A particle in a polyiamond of 39 triangles

·· ▼A ▲B ▼C ▲D ·· ·· ·· ·· ··
▼E ▲F ▼G ▲H ▼I ▲J ▼K ▲L ▼M ▲N
▲O ▼P ▲Q ▼R ▲S ▼T ▲U ▼V ▲W ▼X
▼Y ▲Z ▼a ▲b ▼c ▲d ▼e ▲f ▼g ▲h
·· ▼i ·· ▼j ·· ▼k ▲l ▼m ·· ··

These equilateral triangles of side 1 are joined along their common edges. Bound the lowest eigenvalue λ₁ of the continuum −∇² with hard walls. How fast do the bounds converge?

Bounds are rounded outwards (lower ones down, upper ones up), and the tabulated levels μ are rounded down. Gaps and errors come from the printed numbers.

The area is 39√3/4, so Faber–Krahn gives λ₁ ≥ 1.075. Along the three lattice directions, chord lengths ℓ are at most (5, 5, 4) in G, H, I, J, R, S, T, U, c, d, e and f; (5, 4, 4) in F, P, Q, a and b; (5, 4, 3) in K, L, V, W and g. Each chord costs at least π²/ℓ², |∇ψ|² is 2/3 of the three squared derivatives' sum, and no triangle, listed or not, has a smaller Σ1/ℓ² than the first, so λ₁ ≥ (2π²/3)(1/25 + 1/25 + 1/16) ≥ 0.9376.

Crouzeix–Raviart functions are linear on each triangle and match only at edge midpoints. Their lowest level μ obeys μu = 16u − 4s, where s sums u over the other edges of an edge's two triangles. By Collatz–Wielandt, the largest s/u for any positive u on the 48 inner edges bounds μ from below:

edge | u | s | s/u ≤
AB | 17 | 21 + 41 = 62 | 3.648
BC | 21 | 17 + 41 + 17 = 75 | 3.572
BG | 41 | 17 + 21 + 48 + 65 = 151 | 3.683
CD | 17 | 21 + 40 = 61 | 3.589
DI | 40 | 17 + 68 + 63 = 148 | 3.700
EF | 26 | 48 + 46 = 94 | 3.616
FG | 48 | 41 + 26 + 46 + 65 = 178 | 3.709
FP | 46 | 26 + 48 + 34 + 62 = 170 | 3.696
GH | 65 | 41 + 48 + 68 + 84 = 241 | 3.708
HI | 68 | 40 + 65 + 84 + 63 = 252 | 3.706
HR | 84 | 65 + 68 + 83 + 94 = 310 | 3.691
IJ | 63 | 40 + 68 + 47 + 78 = 233 | 3.699
JK | 47 | 63 + 78 + 32 = 173 | 3.681
JT | 78 | 63 + 47 + 93 + 85 = 288 | 3.693
KL | 32 | 47 + 24 + 47 = 118 | 3.688
LM | 24 | 32 + 47 + 10 = 89 | 3.709
LV | 47 | 32 + 24 + 69 + 49 = 174 | 3.703
MN | 10 | 24 + 10 = 34 | 3.400
NX | 10 | 10 + 26 = 36 | 3.600
OP | 34 | 46 + 16 + 62 = 124 | 3.648
OY | 16 | 34 + 22 = 56 | 3.500
PQ | 62 | 46 + 34 + 83 + 67 = 230 | 3.710
QR | 83 | 84 + 62 + 67 + 94 = 307 | 3.699
Qa | 67 | 62 + 83 + 45 + 58 = 248 | 3.702
RS | 94 | 84 + 83 + 93 + 88 = 348 | 3.703
ST | 93 | 78 + 94 + 88 + 85 = 345 | 3.710
Sc | 88 | 94 + 93 + 68 + 71 = 326 | 3.705
TU | 85 | 78 + 93 + 69 + 75 = 315 | 3.706
UV | 69 | 47 + 85 + 75 + 49 = 256 | 3.711
Ue | 75 | 85 + 69 + 66 + 57 = 277 | 3.694
VW | 49 | 47 + 69 + 26 + 37 = 179 | 3.654
WX | 26 | 10 + 49 + 37 = 96 | 3.693
Wg | 37 | 49 + 26 + 40 + 21 = 136 | 3.676
YZ | 22 | 16 + 45 + 19 = 80 | 3.637
Za | 45 | 67 + 22 + 19 + 58 = 166 | 3.689
Zi | 19 | 22 + 45 = 67 | 3.527
ab | 58 | 67 + 45 + 68 + 34 = 214 | 3.690
bc | 68 | 88 + 58 + 34 + 71 = 251 | 3.692
bj | 34 | 58 + 68 = 126 | 3.706
cd | 71 | 88 + 68 + 66 + 41 = 263 | 3.705
de | 66 | 75 + 71 + 41 + 57 = 244 | 3.697
dk | 41 | 71 + 66 + 15 = 152 | 3.708
ef | 57 | 75 + 66 + 40 + 30 = 211 | 3.702
fg | 40 | 37 + 57 + 30 + 21 = 145 | 3.625
fm | 30 | 57 + 40 + 13 = 110 | 3.667
gh | 21 | 37 + 40 = 77 | 3.667
kl | 15 | 41 + 13 = 54 | 3.600
lm | 13 | 30 + 15 = 45 | 3.462

So μ ≥ 16 − 4×256/69 = 80/69, from UV. Liu's bound 1/λ₁ ≤ 1/μ + (0.1893h)² allows for what such functions miss on triangles of side h. With h = 1 it gives λ₁ ≥ 1.113. From above, take a continuous piecewise linear ψ with these values on the lattice with h = 1/2, where dots lie on the wall:

     ·   ·   ·   ·   ·
       ·   2   4   4   ·
 ·   ·   ·   6   9   7   ·   ·   ·   ·   ·
   ·   3   8  12  14  12   9   7   5   3   ·
     ·   8  13  17  18  17  14  11   7   3   ·
   ·   5  11  16  19  20  19  15  11   5   ·
 ·   3   8  12  16  18  18  16  13   7   ·
   ·   3   6   9  11  12  13  12   7   3   ·
     ·   2   ·   4   ·   7   8   6   ·   ·   ·
       ·   ·   ·   ·   ·   3   3   ·
         ·       ·       ·   ·   ·

With Σψ² = 6872 and Σψψ′ = 18686 over neighbouring pairs, λ₁ ≤ 32(20616 − 18686)/(20616 + 18686) ≤ 1.572. On finer meshes, the same two methods give:

h | edges | μ | lower | upper | gap/upper | time
1/2 | 213 | 1.3553 | 1.3390 | 1.5590 | 14% | 20 ms
1/4 | 894 | 1.40857 | 1.40414 | 1.48469 | 5.4% | 30 ms
1/8 | 3660 | 1.429507 | 1.42836 | 1.45918 | 2.1% | 90 ms
1/16 | 14808 | 1.43785 | 1.43756 | 1.44976 | 0.84% | 1.3 s (also bounding λ₂ to λ₅)

Given λ₂ ≥ 2.65 from the last mesh, Lehmann–Goerisch with 3373 quartic functions narrows this to 1.443596 ≤ λ₁ ≤ 1.443656.

Against λ₁ ≈ 1.44363, halving h divides the lower bound's error by 2.65, 2.59 and 2.52 in turn, and the upper bound's by 2.81, 2.64 and 2.54. The widest corners are 300°, where ψ grows as r^(3/5), so the factor should tend to 2^(6/5) = 2.30 rather than 4.